Beyond T2 with three-electron density matrices: phosgene (COCl₂), (8e, 8o)

The model geometry is planar C2v, with these bond lengths in Å: each C–Cl 1.73; C–O 1.18. Angle: Cl1–C–Cl2 112°. H is the Coulomb Hamiltonian of 8 electrons in the 8 natural orbitals of a ¹A₁ CASSCF/cc-pVDZ solution, with 20 inner orbitals (9 a₁, 2 a₂, 2 b₁, 7 b₂) kept full. This finite model is defined by its integrals in double precision, and its lower bounds say nothing about the continuum.

Orbitals (C2v labels; main atomic weights):
1 (a₁): σ(C–O); O 2p 58%, C 2s 26%
2 (b₂): σ(C–Cl); Cl 3p 59%, C 2p 37%
3 (a₁): σ(C–Cl); Cl 3p 47%, C 2p 28%
4 (b₁): π(C–O); O 2p 64%, C 2p 34%
5 (b₁): π*(C–O); C 2p 57%, O 2p 34%
6 (a₁): σ*(C–Cl); C 2s 42%, Cl 3p 41%
7 (b₂): σ*(C–Cl); C 2p 47%, Cl 3p 29%, non-valence 10%
8 (a₁): σ*(C–O); C 2p 42%, O 2p 20%, O 2s 14%, non-valence 11%

The determinant Φ with occupations |22220000⟩ lies at −1031.7296 hartree. E is H's lowest singlet eigenvalue, in millihartree (mEh) from there, and −E will be called the correlation energy. How much of the gap that the two-electron conditions leave do the four three-electron conditions close, and which of them matter?

Energy bounds are rounded outwards (lower ones down, upper ones up). The gaps and percentages that follow come from the printed numbers, except the last sentence's shares, which are rounded to add up to 100%.

⟨H⟩ is linear in the one- and two-electron density matrices (the moments), so its minimum under conditions that every state obeys is a lower bound, here certified in interval arithmetic. The minimizing moments are called the optimum. With annihilators a, occupations n = a†a and their total N, ⟨B†B⟩ ≥ 0 for any linear combination B of monomials aa (D), a†a† (Q) or a†a (G). For aaa (T1) or a†aa (T2), the three-electron terms cancel in ⟨B†B + BB†⟩ ≥ 0. The moments are spin-invariant, and obey the sum rules ⟨X(N − 8)⟩ = ⟨XS_z⟩ = 0 for X = 1 or a†a.

Full CI (492 ¹A₁ functions) gives a state Ψ with the leading weights |22220000⟩ 0.937, |22202000⟩ 0.022, |21120110⟩ 0.0074, |12211001⟩ 0.0056, |22020200⟩ 0.0036, |12211100⟩ 0.0034. Ψ proves E ≤ −116.3988 and is numerically exact, so a lower bound's gap to that is its own slack. With two-electron moments alone:
conditions | E ≥ | gap | gap over −E | seconds
DQG | −129.76 | 13.3612 | 11% | 0.3
DQG+T1 | −119.98 | 3.5812 | 3.1% | 0.6
DQG+T1+T2 | −116.793 | 0.3942 | 0.34% | 3.3

T1 and T2 each ask only that a sum of two squares be positive. With three-electron moments as further unknowns, each square can be held positive alone: ⟨B†B⟩ ≥ 0 for B of type aaa (D3) and a†a†a† (Q3), which add up to T1, and a†aa (E3) and a†a†a (F3), which add up to T2. The sum rules, now also with X = a†a†aa, tie the 56 electron triples to the 28 pairs. The unknowns grow from 352 to 4,488, and the new conditions are matrices of these sizes, by spatial symmetry.
operators | a₁ | a₂ | b₁ | b₂
D3, Q3, spin 1/2 | 52 | 32 | 42 | 42
D3, Q3, spin 3/2 | 12 | 16 | 14 | 14
E3, F3, spin 1/2 | 160 | 96 | 128 | 128
E3, F3, spin 3/2 | 64 | 48 | 56 | 56

Each line below adds some of them to DQG+T1+T2. An eigenvalue is the least value of a condition's mean square over B with coefficients of norm 1, and the last column has those below −10⁻⁵ of the conditions left out, at the optimum found. That optimum is uncertified. Its three-electron moments do not enter ⟨H⟩ and need not be unique, so one violated inequality can sometimes be mended at no cost, even where the whole condition cannot.
added | E ≥ | gap over −E | share of the DQG+T1+T2 gap closed | seconds | eigenvalues
D3 and Q3 | −116.793 | 0.34% | 0% | 101 | E3 −0.0027, F3 −0.0026
E3 | −116.5146 | 0.099% | 71% | 115 | Q3 −0.00087, F3 −0.0012
F3 | −116.5271 | 0.11% | 67% | 94 | D3 −0.00088, E3 −0.0015
E3 and F3 | −116.4299 | 0.027% | 92% | 113 | –
all four | −116.4292 | 0.026% | 92% | 99 | –

With D3 and Q3, the optimum violates E3, for example on orbitals 2, 3 [σ(C–Cl)], 5 [π*(C–O)] and 6, 7 [σ*(C–Cl)]. Take B₁ = a†₇↓a₅↑a₂↑, B₂ = a†₆↓a₅↑a₃↑, B₃ = a†₃↓a₆↑a₅↑ and B₄ = a†₂↓a₇↑a₅↑.
rounded mean of | Ψ | optimum
B₁†B₁ = n₂↑n₅↑(1−n₇↓) = n₂↑n₅↑ − n₂↑n₅↑n₇↓ | 0.02882 | 0.02912
B₂†B₂ = n₃↑n₅↑(1−n₆↓) | 0.02689 | 0.02709
B₃†B₃ = (1−n₃↓)n₅↑n₆↑ | 0.00020 | 0.00019
B₄†B₄ = (1−n₂↓)n₅↑n₇↑ | 0.00016 | 0.00014
B₁†B₂ = −n₅↑a†₂↑a†₆↓a₇↓a₃↑ | −0.00028 | −0.00022
B₁†B₃ = n₅↑a†₂↑a†₃↓a₇↓a₆↑ | 0.00088 | 0.00103
B₁†B₄ = n₅↑a†₂↑a†₂↓a₇↓a₇↑ | −0.00184 | −0.00172
B₂†B₃ = n₅↑a†₃↑a†₃↓a₆↓a₆↑ | −0.00171 | −0.00175
B₂†B₄ = n₅↑a†₂↓a†₃↑a₇↑a₆↓ | 0.00085 | 0.00100
B₃†B₄ = −n₅↑a†₂↓a†₆↑a₇↑a₃↓ | −0.00012 | −0.00001
For B = B₁ − B₂ − 7B₃ + 8B₄, the last column gives ⟨B†B⟩ = 0.02912 + 0.02709 + 49×0.00019 + 64×0.00014 + 2×0.00022 − 14×0.00103 − 16×0.00172 − 14×0.00175 − 16×0.00100 + 112×0.00001 = −0.00640, against 0.01045 in Ψ. T2 lets this pass, because the optimum's ⟨BB†⟩ is about 105, which makes up for it. Imposing this 4×4 block alone gains next to nothing.

With E3, the optimum violates F3, for example on orbitals 1 [σ(C–O)], 2, 3 [σ(C–Cl)], 4 [π(C–O)], 5 [π*(C–O)] and 8 [σ*(C–O)]. Take B₁ = a†₅↑a†₈↑a₂↓, B₂ = a†₁↑a†₄↑a₂↓ and B₃ = a†₂↑a†₃↑a₄↓.
rounded mean of | Ψ | optimum
B₁†B₁ = n₂↓(1−n₅↑)(1−n₈↑) = n₂↓ − n₂↓n₅↑ − n₂↓n₈↑ + n₂↓n₅↑n₈↑ | 0.95198 | 0.95183
B₂†B₂ = (1−n₁↑)n₂↓(1−n₄↑) | 0.00131 | 0.00122
B₃†B₃ = (1−n₂↑)(1−n₃↑)n₄↓ | 0.00064 | 0.00072
B₁†B₂ = n₂↓a†₁↑a†₄↑a₈↑a₅↑ | 0.02737 | 0.02738
B₁†B₃ = a†₂↓a₈↑a₅↑a†₂↑a†₃↑a₄↓ = −a†₂↑a†₂↓a†₃↑a₈↑a₅↑a₄↓ | −0.00001 | 0.00001
B₂†B₃ = a†₂↓a₄↑a₁↑a†₂↑a†₃↑a₄↓ = −a†₂↑a†₂↓a†₃↑a₄↓a₄↑a₁↑ | 0.00000 | −0.00075
For B = B₁ − 25B₂ − 21B₃, the last column gives ⟨B†B⟩ = 0.95183 + 625×0.00122 + 441×0.00072 − 50×0.02738 − 42×0.00001 − 1050×0.00075 = −0.12507, against 0.68489 in Ψ. T2 lets this pass, because the optimum's ⟨BB†⟩ is about 19, which makes up for it. Imposing this 3×3 block alone gains next to nothing.

With F3, the optimum violates E3, for example on orbitals 1 [σ(C–O)], 3 [σ(C–Cl)], 4 [π(C–O)], 5 [π*(C–O)], 6, 7 [σ*(C–Cl)] and 8 [σ*(C–O)]. Take B₁ = a†₇↓a₄↑a₁↑, B₂ = a†₇↓a₄↑a₃↑, B₃ = a†₇↓a₈↑a₅↑ and B₄ = a†₅↓a₇↑a₆↑.
rounded mean of | Ψ | optimum
B₁†B₁ = n₁↑n₄↑(1−n₇↓) = n₁↑n₄↑ − n₁↑n₄↑n₇↓ | 0.95326 | 0.95313
B₂†B₂ = n₃↑n₄↑(1−n₇↓) | 0.95231 | 0.95217
B₃†B₃ = n₅↑(1−n₇↓)n₈↑ | 0.00157 | 0.00158
B₄†B₄ = (1−n₅↓)n₆↑n₇↑ | 0.00058 | 0.00057
B₁†B₂ = n₄↑(1−n₇↓)a†₁↑a₃↑ | −0.00033 | −0.00030
B₁†B₃ = (1−n₇↓)a†₁↑a†₄↑a₈↑a₅↑ | 0.02742 | 0.02744
B₁†B₄ = a†₁↑a†₄↑a₇↓a†₅↓a₇↑a₆↑ = −a†₁↑a†₄↑a†₅↓a₇↓a₇↑a₆↑ | 0.00000 | −0.00007
B₂†B₃ = (1−n₇↓)a†₃↑a†₄↑a₈↑a₅↑ | 0.02164 | 0.02170
B₂†B₄ = a†₃↑a†₄↑a₇↓a†₅↓a₇↑a₆↑ = −a†₃↑a†₄↑a†₅↓a₇↓a₇↑a₆↑ | 0.00000 | −0.00004
B₃†B₄ = a†₅↑a†₈↑a₇↓a†₅↓a₇↑a₆↑ = a†₅↑a†₅↓a†₈↑a₇↓a₇↑a₆↑ | 0.00000 | 0.00074
For B = B₁ + B₂ − 28B₃ + 23B₄, the last column gives ⟨B†B⟩ = 0.95313 + 0.95217 + 784×0.00158 + 529×0.00057 − 2×0.00030 − 56×0.02744 − 46×0.00007 − 56×0.02170 − 46×0.00004 − 1288×0.00074 = −0.26507, against 0.69525 in Ψ. T2 lets this pass, because the optimum's ⟨BB†⟩ is about 22, which makes up for it. Imposing this 4×4 block alone gains next to nothing.

The optima can be compared with Ψ. In this selection, n with no arrow counts both spins, and S is an orbital's spin.
rounded mean of | Ψ | all four | DQG+T1+T2 | DQG
n₁ | 1.981 | 1.981 | 1.980 | 1.976
n₂ | 1.977 | 1.977 | 1.976 | 1.973
n₃ | 1.974 | 1.974 | 1.974 | 1.971
n₄ | 1.940 | 1.940 | 1.940 | 1.932
n₅ | 0.060 | 0.060 | 0.060 | 0.068
n₆ | 0.029 | 0.029 | 0.030 | 0.033
n₇ | 0.020 | 0.020 | 0.020 | 0.025
n₈ | 0.019 | 0.019 | 0.019 | 0.022
a†₅↑a†₅↓a₄↓a₄↑ | −0.147 | −0.147 | −0.147 | −0.153
a†₆↑a†₆↓a₃↓a₃↑ | −0.061 | −0.061 | −0.061 | −0.060
a†₇↑a†₇↓a₂↓a₂↑ | −0.058 | −0.058 | −0.058 | −0.066
S₄·S₅ | −0.007 | −0.007 | −0.007 | −0.006
S₆·S₇ | −0.005 | −0.005 | −0.005 | −0.004

So −116.4292 ≤ E ≤ −116.3988. The three-electron conditions divide the gap by about 0.3942/0.0304 = 13, for 30 times the run time. What is left is the sum of the certificate's squares in Ψ. In the one found, before rounding, E3 holds 49%, F3 holds 47%, Q3 holds 3% and the others 1%.